Casimir bounds for Mn₇ as a six-armed star

Site 1 is Mn³⁺ (s = 2); sites 2…7 are Mn²⁺ (s = 5/2). H = Σ J Sᵢ·Sⱼ over 6 bonds (model values, cm⁻¹):
J = 6 on 1–2, 1–3, 1–4, 1–5, 1–6, 1–7
Bound E₀, the lowest of its 233,280 energies, by splitting H into solvable pieces.

Bounds are rounded outwards (lower ones down, upper ones up). Gaps come from the printed bounds.

If H is a sum of pieces, E₀ is at least the sum of their lowest eigenvalues. S(A) sums the spins on the sites A, so S(A)² = Σ s(s+1) + 2Σ Sᵢ·Sⱼ. Two such spins of sizes a and b, coupled to c (written a ⊗ b → c), have S(A)·S(B) = [c(c+1) − a(a+1) − b(b+1)]/2.

Minimizing each bond, E₀ ≥ −6×6×2×(5/2 + 1) = −252. That would need S₁·S(2…7) = −6×7 = −42, below its minimum −32.

A star is a site with some of its neighbours. A linear program shares the couplings among stars:
  6 S₁·S(2…7) ≥ −6×2×(15 + 1) = −192
So E₀ ≥ −192.

Any state's mean energy bounds E₀ from above. A collinear state with 2…7 down satisfies every bond and gives −6×30 = −180. In a coupled state Sᵢ acts as gᵢS(A) (projection theorem), with g = 1 at first. Joining A to B adds the energy K times the product S(A)·S(B), where K = Σ J gᵢgⱼ over the bonds between them:
  Align S(2…7) to 15: g = 1/6.
  S₁ with S(2…7), 2 ⊗ 15 → 13: product (182 − 6 − 240)/2 = −32, K = 6×6×(1/6) = 6, energy −192.
So E₀ ≤ −192, with S = 13.

method | certified E₀ | relative gap to −192.00
6 bonds | ≥ −252.00 | 31%
+ 57 stars | ≥ −192.00 | 0
SDP, ⟨O†O⟩ ≥ 0 for O linear in the spins (2 moments, <0.1 s) | ≥ −260.85 | 36%
SDP, O quadratic (9 moments, <0.1 s) | ≥ −192.0001 | <0.001%
collinear | ≤ −180.00 | 6.3%
coupled | ≤ −192.00 | 0

The bounds meet: E₀ = −192 cm⁻¹ exactly, and the coupled state minimizes every piece of the last split at once.